Building Bazley's bound for ¹A₁, ³A₁ and ³B₂ in HeH₃³⁺ (triangle with a long tail, R = 1.5 bohr)

Two electrons move in the continuum around fixed nuclei: H(1), H(2) and H(3) form an equilateral triangle of side R, and He is a distance 2R beyond H(3), on the line from the triangle's centre, where R = 1.5. In atomic units Ĥ = h₁ + h₂ + 1/r₁₂, with h = −∇²/2 − 1/r_H(1) − 1/r_H(2) − 1/r_H(3) − 2/r_He. Energies omit the nuclear repulsion, 3·1/1.5 + 2/3 + 2·2/4.364 ≈ 3.583. The point group is C2v, with H(1) at (0, 0.75, −1.98), H(2) at (0, −0.75, −1.98), H(3) at (0, 0, −0.68) and He at (0, 0, 2.32). In each of the sectors ¹A₁ (totally symmetric), ³A₁ and ³B₂ (transforming like y), the levels are E₀ ≤ E₁ ≤ …, with each multiplet counted once. Which configurations carry the lower bound on E₀?

Bounds are rounded outwards (lower ones down, upper ones up), and M's diagonal is rounded up with a margin. Gaps and percentages come from the printed numbers.

The states of h below −0.78 are counted by the eigenvalues above 1 of its Birman–Schwinger kernel. Expanding that in 1540 Sturmians, with a bound on the rest, shows that eigenvalue number 18 is at most 0.975, so there are only 17: 8×a₁ + 4×b₂ + 4×b₁ + a₂. Gaussian orbitals |i⟩ approximate those, and 5×a₁ + 3×b₂ + a₂ + 3×b₁ more, marked °, allow for correlation. Bounds on their residuals prove h ≥ Σ eᵢ|i⟩⟨i| − 0.78(1 − P), where P projects on all 29. These are the main ones used below, with their radius about the centre of charge, their mean inverse distance from each kind of centre (which shows where they sit) and their e:

orbital | √⟨r²⟩ | ⟨1/r_H(1)⟩ | ⟨1/r_H(3)⟩ | ⟨1/r_He⟩ | e
1a₁ | 2.40 | 0.24 | 0.35 | 1.96 | −2.8028
2a₁ | 1.85 | 0.91 | 1.05 | 0.31 | −2.5723
3a₁ | 2.06 | 0.66 | 0.81 | 0.39 | −1.7660
1b₂ | 2.38 | 0.79 | 0.60 | 0.26 | −1.6374
2b₂ | 2.8 | 0.33 | 0.37 | 0.50 | −1.2622
4a₁ | 2.9 | 0.41 | 0.60 | 0.41 | −1.2616
5a₁ | 3.8 | 0.24 | 0.30 | 0.52 | −1.0959
3b₂ | 3.3 | 0.37 | 0.37 | 0.39 | −0.9169
4b₂ | 4.4 | 0.33 | 0.32 | 0.21 | −0.8497
11a₁° | 3.6 | 0.34 | 0.37 | 0.59 | −0.5430
6b₂° | 3.4 | 0.53 | 0.63 | 0.32 | −0.4116

Without repulsion a configuration has its bare energy, the sum of its e. A state with an electron outside P is only known to lie above −2.8028 − 0.78 = −3.5828, a ceiling on every bound from these orbitals. Bazley's projection restores part of the repulsion: by Cauchy–Schwarz, 1/r₁₂ is at least the operator that is (Q r₁₂ Q)⁻¹ on a set Q of configurations and 0 elsewhere, so that replacement lowers every level. A bound is set either by an eigenvalue of the matrix inside Q or by something left outside. Q starts from the lowest configuration. Each later step adds the lowest one outside if that holds the bound down, and otherwise the one that gains most at that step. The first few give a certificate: with their bare energies D on a diagonal and a rounded matrix M ≥ Q r₁₂ Q, completing squares in D + M⁻¹ − x leaves as many negative ones as there are eigenvalues below x. That is done with the exact M⁻¹ and shown rounded, without terms under 0.0005, and rounding M and x can leave it a little below the table's row for the same configurations. The conclusions use each table's last row, and not these short certificates.

¹A₁ has 13·14/2 (a₁⊗a₁) + 7·8/2 (b₂⊗b₂) + 7·8/2 (b₁⊗b₁) + 2·3/2 (a₂⊗a₂) = 150 configurations. From above, 256 correlated Gaussians give −5.1017, which leaves 0.5039 to recover from bare (1a₁)².

added to Q | its bare energy | bound set by | E₀ ≥ | recovered
(1a₁)² | −2.8028 − 2.8028 = −5.6056 | 1a₁ 2a₁ | −5.3751 | 45.7%
1a₁ 2a₁ | −2.8028 − 2.5723 = −5.3751 | (2a₁)² | −5.1446 | 91.5%
(2a₁)² | −2.5723 − 2.5723 = −5.1446 | Q's matrix | −5.1163 | 97.1%
1a₁ 3a₁ | −2.8028 − 1.7660 = −4.5688 | Q's matrix | −5.1103 | 98.3%
2a₁ 5a₁ | −2.5723 − 1.0959 = −3.6682 | Q's matrix | −5.1092 | 98.5%
2a₁ 11a₁° | −2.5723 − 0.5430 = −3.1153 | Q's matrix | −5.1083 | 98.7%
2a₁ 3a₁ | −2.5723 − 1.7660 = −4.3383 | Q's matrix | −5.1078 | 98.8%
all 150 |  | Q's matrix | −5.1051 | 99.3%

For the first four, with x = −5.111:

rows of M | rows of M⁻¹, to four decimals | diagonal of D + M⁻¹ − x
1.167  −0.393  0.064  −0.121 | 0.8993  0.1060  −0.0148  0.0564 | 0.4047
−0.393  3.683  −0.373  −0.752 | 0.1060  0.3031  0.0598  0.0695 | 0.0390
0.064  −0.373  1.646  0.112 | −0.0148  0.0598  0.6222  −0.0079 | 0.5886
−0.121  −0.752  0.112  3.369 | 0.0564  0.0695  −0.0079  0.3146 | 0.8568

The quadratic form is about 0.857(v₄ + 0.066v₁ + 0.081v₂ − 0.009v₃)² + 0.589(v₃ − 0.024v₁ + 0.103v₂)² + 0.401(v₁ + 0.257v₂)² + 0.0007v₂². Outside Q nothing is below 2a₁ 3a₁ at −4.3383, so E₀ ≥ −5.111, against the table's −5.1103. Ignoring everything outside Q, (1a₁)² alone, with its own ⟨r₁₂⟩, would give the false −5.6056 + 1/1.166 ≈ −4.748.

³A₁ has 13·12/2 (a₁⊗a₁) + 7·6/2 (b₂⊗b₂) + 7·6/2 (b₁⊗b₁) + 2·1/2 (a₂⊗a₂) = 121 configurations. From above, 256 correlated Gaussians give −5.0980, which leaves 0.2771 to recover from bare 1a₁ 2a₁.

added to Q | its bare energy | bound set by | E₀ ≥ | recovered
1a₁ 2a₁ | −2.8028 − 2.5723 = −5.3751 | Q's matrix | −5.1127 | 94.7%
1a₁ 3a₁ | −2.8028 − 1.7660 = −4.5688 | Q's matrix | −5.1067 | 96.9%
2a₁ 5a₁ | −2.5723 − 1.0959 = −3.6682 | Q's matrix | −5.1053 | 97.4%
2a₁ 3a₁ | −2.5723 − 1.7660 = −4.3383 | Q's matrix | −5.1040 | 97.8%
2a₁ 11a₁° | −2.5723 − 0.5430 = −3.1153 | Q's matrix | −5.1031 | 98.2%
2a₁ 4a₁ | −2.5723 − 1.2616 = −3.8339 | Q's matrix | −5.1028 | 98.3%
1a₁ 4a₁ | −2.8028 − 1.2616 = −4.0644 | Q's matrix | −5.1025 | 98.4%
all 121 |  | Q's matrix | −5.1011 | 98.9%

For the first three, with x = −5.107:

rows of M | rows of M⁻¹, to four decimals | diagonal of D + M⁻¹ − x
3.82  −0.67  −0.31 | 0.2727  0.0533  0.0191 | 0.0046
−0.67  3.45  −0.06 | 0.0533  0.3003  0.0075 | 0.8385
−0.31  −0.06  4.59 | 0.0191  0.0075  0.2193 | 1.6581

The quadratic form is about 1.658(v₃ + 0.012v₁ + 0.005v₂)² + 0.839(v₂ + 0.063v₁)² + 0.0010v₁². Outside Q nothing is below 2a₁ 3a₁ at −4.3383, so E₀ ≥ −5.107, against the table's −5.1053.

³B₂ has 13·7 (a₁⊗b₂) + 7·2 (b₁⊗a₂) = 105 configurations. From above, 256 correlated Gaussians give −4.1853, which leaves 0.2549 to recover from bare 1a₁ 1b₂.

added to Q | its bare energy | bound set by | E₀ ≥ | recovered
1a₁ 1b₂ | −2.8028 − 1.6374 = −4.4402 | 2a₁ 1b₂ | −4.2097 | 90.4%
2a₁ 1b₂ | −2.5723 − 1.6374 = −4.2097 | Q's matrix | −4.1974 | 95.3%
1a₁ 4b₂ | −2.8028 − 0.8497 = −3.6525 | Q's matrix | −4.1958 | 95.9%
1a₁ 2b₂ | −2.8028 − 1.2622 = −4.0650 | Q's matrix | −4.1943 | 96.5%
1a₁ 3b₂ | −2.8028 − 0.9169 = −3.7197 | Q's matrix | −4.1932 | 96.9%
1a₁ 6b₂° | −2.8028 − 0.4116 = −3.2144 | Q's matrix | −4.1921 | 97.3%
1b₂ 5a₁ | −1.6374 − 1.0959 = −2.7333 | Q's matrix | −4.1911 | 97.7%
all 105 |  | Q's matrix | −4.1883 | 98.8%

For the first three, with x = −4.198:

rows of M | rows of M⁻¹, to four decimals | diagonal of D + M⁻¹ − x
4.13  −0.21  −0.44 | 0.2453  0.0218  0.0198 | 0.0031
−0.21  2.35  0.01 | 0.0218  0.4275  0.0010 | 0.4158
−0.44  0.01  5.45 | 0.0198  0.0010  0.1851 | 0.7306

The quadratic form is about 0.731(v₃ + 0.027v₁ + 0.001v₂)² + 0.416(v₂ + 0.052v₁)² + 0.0015v₁². Outside Q nothing is below 1a₁ 2b₂ at −4.0650, so E₀ ≥ −4.198, against the table's −4.1958.

Taking out of the full Q every configuration with an orbital of one symmetry lowers the bounds by:

orbitals | ¹A₁ | ³A₁ | ³B₂
a₁ | 0.5005 (to bare (1a₁)²) | 0.2740 (to bare 1a₁ 2a₁) | 0.2519 (to bare 1a₁ 1b₂)
b₂ | 0.0003 | 0.0002 | 0.2519 (to bare 1a₁ 1b₂)
b₁ | 0.0003 | 0.0002 | 0.0001
a₂ | under 0.0001 | under 0.0001 | 0.0001

The full bounds took 19 s. In the vector that attains each (uncertified), the slack comes from the projected repulsion and from replacing h by e. Those two parts reach from the unrounded bound up to that vector's own true energy, and so need not add up to the gap to the Gaussians' upper bound. That gap is also given relative to the ionization energy (the ion's ground energy, from a separate trial function, less this level's upper bound: −2.802 + 5.101 = 2.299 for ¹A₁, −2.802 + 5.098 = 2.296 for ³A₁, −2.802 + 4.185 = 1.383 for ³B₂).

sector | leading weights | true − projected repulsion | ⟨h₁ + h₂⟩ − bare | gap
¹A₁ | 1a₁ 2a₁ 0.930, (1a₁)² 0.052, (2a₁)² 0.011 | 0.2757 − 0.2748 = 0.0009 | 0.0026 | 0.0034 (0.15%)
³A₁ | 1a₁ 2a₁ 0.994, 1a₁ 3a₁ 0.0043, 2a₁ 3a₁ 0.00058 | 0.2696 − 0.2691 = 0.0005 | 0.0026 | 0.0031 (0.14%)
³B₂ | 1a₁ 1b₂ 0.985, 1a₁ 2b₂ 0.0082, 2a₁ 1b₂ 0.0030 | 0.2458 − 0.2454 = 0.0004 | 0.0026 | 0.0030 (0.22%)